⁵⁵Ca in the f7/2–p3/2–p1/2–f5/2 shell model with a contact force, spin 1/2

⁵⁵Ca is modelled as 15 neutrons outside an inert ⁴⁰Ca core, in the finite basis of the orbits 0f7/2, 1p3/2, 1p1/2 and 0f5/2 at ε = 0, 2.1, 4 and 6.5 MeV. They interact only through the contact force −C b³ δ(r₁ − r₂), for oscillator orbitals of length b, with C = 60 MeV. Bound E, the lowest of the 107 levels with spin I = 1/2.

Bounds are rounded outwards (lower ones down, upper ones up). Gaps come from the printed numbers, and each set of other percentages is rounded to sum to 100%, counting any unlisted rest.

Some diagonal elements of the interaction V, in MeV:
p3/2–p3/2, J = 0, 2: −2.16, −0.43
p3/2–p1/2, J = 1, 2: 0, −0.86
p3/2–f5/2, J = 1…4: 0, −0.14, 0, −0.47
p1/2–p1/2, J = 0: −1.08
p1/2–f5/2, J = 2, 3: −0.49, 0
f5/2–f5/2, J = 0, 2, 4: −2.19, −0.50, −0.21
Between J = 0 pairs in f7/2, p3/2, p1/2, f5/2, V ≈ [−2.92, −1.16, −0.82, −2.53; −1.16, −2.16, −1.53, −1.01; −0.82, −1.53, −1.08, −0.71; −2.53, −1.01, −0.71, −2.19].

Average over all determinants of (f7/2)⁸ (p3/2)⁴ (p1/2)² (f5/2)¹. Pair counts times means of the unrounded V are 28·(−0.4169) for f7/2–f7/2, 32·(−0.2054) for f7/2–p3/2, 16·(−0.2054) for f7/2–p1/2, 8·(−0.3648) for f7/2–f5/2, 6·(−0.7203) for p3/2–p3/2, 8·(−0.5402) for p3/2–p1/2, 4·(−0.2054) for p3/2–f5/2, 1·(−1.0804) for p1/2–p1/2 and 2·(−0.2054) for p1/2–f5/2. With Σε = 22.9, this centroid, taken without regard to spin, is −12.51.

H is the sum over 105 pairs of V + (ε₁ + ε₂)/14, whose lowest eigenvalues are at least −5.904 (J = 0), −2.127 (J = 2), −1.713 (J = 0) and −1.248 (J = 4). So E ≥ 105·(−5.904) ≥ −619.92. By Sasaki's bound one pair state holds at most (15 − 1)/2 = 7 pairs, so filling the multiplets gives E ≥ 7·(−5.904) + 35·(−2.127) + 7·(−1.713) + 56·(−1.248) ≥ −197.66.

Minimizing ⟨H⟩ over two-body density matrices that obey necessary conditions gives a lower bound. Coupled to good angular momentum, the matrix has 94 entries, with ⟨I²⟩ = 3/4. D, Q and G require ⟨O†O⟩ ≥ 0 for O = aa, a†a† and a†a, and T1 and T2 require ⟨O†O + OO†⟩ ≥ 0 for a†a†a† and a†a†a, in blocks labelled by the rank of O. Where a row's optimum clearly violates a block not yet imposed, one is named.
conditions | blocks, largest size | E ≥ | gap | violated eigenvalue | time
D | 7, 8 | −375.18 | 5789% | G(1): −14 | 50 ms
DQ | 14, 8 | −37.78 | 407% | G(1): −1.1 | 70 ms
DG | 15, 13 | −16.59 | 70% | Q(0): −0.31 | 0.1 s
DQG | 22, 13 | −15.22 | 48% | T1(5/2): −0.018 | 0.1 s
+T1 | 31, 28 | −15.19 | 47% | T2(7/2): −0.0065 | 0.4 s
+T2 | 41, 89 | −15.08 | 45% | – | 4 s
From above, diagonalization (1,651 states, 0.5 s) gives −12.23. So −15.08 ≤ E ≤ −12.23 MeV, with the lower bound from the +T2 row, whose own certificate isn't printed. Gaps to that upper bound are shares of 6.27 MeV, the depth of V's lowest eigenvalue.

In the trial state, the DQG certificate's squares make up its gap of 2.99 MeV (G 93%, Q 7%). Of its 8 G blocks, these matter most. Listed, from unrounded values, are the lowest eigenvalue at the DQ optimum, the MeV lost if the block is dropped, its squares' value in the trial state, and the main transitions in its leading square.
block | eigenvalue | loss | value | transitions
(1) | −1.14 | 1.7 | 1.08 | 59% f5/2→f7/2, 14% f7/2→f7/2, 8% p3/2→p3/2
(3) | −0.83 | 0.41 | 0.95 | 39% f7/2→f7/2, 16% p1/2→f7/2, 15% p3/2→f7/2
(2) | −0.83 | 0.087 | 0.71 | 42% f5/2→f7/2, 21% p3/2→f7/2, 17% f7/2→p3/2
(4) | −0.59 | 0.022 | 0.03 | 88% f5/2→f7/2, 5% f5/2→p3/2

The orbits' occupations (uncertified), and the number of pairs in the fullest J = 0 state:
optimum | f7/2 | p3/2 | p1/2 | f5/2 | pairs
DQ | 6.74 | 3.20 | 1.24 | 3.82 | 7.35
DQG | 7.80 | 3.87 | 1.85 | 1.48 | 1.48
+T1 | 7.77 | 3.86 | 1.82 | 1.55 | 1.54
+T2 | 7.78 | 3.86 | 1.82 | 1.54 | 1.53
diagonalization | 7.85 | 3.92 | 1.01 | 2.22 | 1.40

The lowest level of each of these spins, with the same H, has these two lower bounds and upper bound:
I | DQG | +T2 | E ≤
1/2 | −15.22 | −15.08 | −12.23
3/2 | −15.01 | −14.74 | −10.56
5/2 | −14.62 | −14.13 | −13.50
7/2 | −14.02 | −13.26 | −10.08
9/2 | −13.19 | −12.12 | −9.28
11/2 | −12.10 | −10.73 | −7.99
13/2 | −10.72 | −9.08 | −6.31
These figures can't order I = 1/2 or 3/2 against I = 5/2. Above the I = 5/2 level, I = 7/2 lies at 0.24 to 4.05, I = 9/2 lies at 1.38 to 4.85 and I = 11/2 lies at 2.77 to 6.14 MeV, and I = 13/2 lies above it too.